A two-dimensional donor with Rashba and Dresselhaus couplings, in a Zeeman field

In effective atomic units, H = ½p² + 2.5σ_xp_y − ½σ_yp_x − 2σ_z − 1/r, with Pauli matrices σ. The Rashba and Dresselhaus constants are 1.5 and 1, with x along [110]. Enclose E, the second level with J_z = L_z + σ_z/2 ≡ 1/2 mod 2, in the 2D continuum.

Bounds, including intermediate ones, are rounded outwards (lower ones down, upper ones up), and each ε up to which W ≥ 0 is proved is rounded down. Gaps and percentages come from the printed numbers.

Without the attraction, H₀ has the lowest band ½p² − √((2.5p_y)² + (½p_x)² + 2²). At its minimum the spin makes an angle with the field whose cosine is 0.32, and the energy is E₀ = −2.5²/2 − 2²/12.5 = −3.445.

Giving 0.105p² to the attraction puts its second level in this sector, n = 3/2, at −(2/9)/0.21. Then the band of H₀ − 0.105p² starts at −2.5²/1.58 − 0.79·2²/12.5 ≥ −4.2085. Together, E ≥ −5.2668.

To prove E ≥ ε, show that H − ε has at most one negative eigenvalue. For a share t of the kinetic energy, write H − ε = [t(p² + λ²)/2 − 1/r] + W. The bracket is diagonal in the Sturmians, which are Coulomb functions with the common exponent λ and ⟨1/r⟩ = 1. Its entries are tλn − 1, with n = radial nodes + |m| + ½, so only the first few are negative. If W ≥ 0, then W ≥ WP(PWP)⁻¹PW for any projector P (Aronszajn), and with P on a few Sturmians that leaves a finite matrix.

Now P takes all Sturmians with n ≤ N. The upper bound is Rayleigh–Ritz's in the same shells, with its own λ, and both are checked in interval arithmetic.
N | functions | λ | t | lower | upper | gap/binding | seconds, given λ
3/2 | 4 | 2.4 | 0.2 | −4.8 | −2.2 | 9.1 | 0.009
5/2 | 9 | 3 | 0.12 | −4.38 | −2.77 | 5.6 | 0.01
9/2 | 25 | 2.5 | 0.094 | −4.04 | −3.31 | 2.5 | 0.01
13/2 | 49 | 2.5 | 0.071 | −3.90 | −3.55 | 1.2 | 0.01
19/2 | 100 | 2.5 | 0.056 | −3.788 | −3.676 | 0.39 | 0.02
27/2 | 196 | 2.5 | 0.048 | −3.744 | −3.7218 | 0.077 | 0.05
39/2 | 400 | 2.5 | 0.047 | −3.73228 | −3.73109 | 0.0042 | 0.2
49/2 | 625 | 2.5 | 0.047 | −3.731730 | −3.731640 | 3.1e-4 | 0.5
The binding energy obeys 0.286640 ≤ E₀ − E ≤ 0.286730, and relative gaps use its lower end. The earlier lower bound falls short of the best upper one by 536% (shared kinetic energy).

Keeping only the lowest angular momenta, at N = 27/2 and the same λ, with t searched afresh:
max abs(m) | its weight in ψ at N = 49/2 (uncertified) | lower | upper
0 | 0.1876 | −5.4 | −2.2
1 | 0.1010 | −4.64 | −2.80
2 | 0.1796 | −4.35 | −3.25
3 | 0.0889 | −4.14 | −3.47
4 | 0.1450 | −4.03 | −3.57

At N = 27/2 and λ = 2.5, a small t leaves more Sturmians with tλn < 1, and a large t makes W ≥ 0 fail sooner:
t | 1/(tλ) | W ≥ 0 is proved up to ε = | lower
0.005 | 80.0 | −3.4748 | none found
0.01 | 40.0 | −3.5047 | none found
0.03 | 13.3 | −3.6258 | −4.08
0.048 | 8.33 | −3.7373 | −3.744
0.096 | 4.17 | −4.0462 | −4.047

The best Ritz function's moments (uncertified) are ⟨1/r⟩ ≈ 0.593, ⟨r⟩ ≈ 2.46, ⟨σ_xp_y⟩ ≈ −2.16, ⟨σ_yp_x⟩ ≈ 0.0272 and ⟨σ_z⟩ ≈ 0.366.

Other levels, bounded the same way:
sector | level | lower | upper | level − E ≥ | ≤
J_z ≡ −1/2 mod 2 | 1 | −5.04590 | −5.04580 | −1.31426 | −1.31407
J_z ≡ 1/2 mod 2 | 1 | −5.99176 | −5.99174 | −2.26012 | −2.26001

Varying a factor on the coupling:
factor | E₀ | binding at least | at most
0.3 | −2 | 0.25008 | 0.25009
0.7 | −3425/1568 | 0.39410 | 0.39411
1 | −3.445 | 0.28664 | 0.28673
So the binding energy isn't monotonic in it.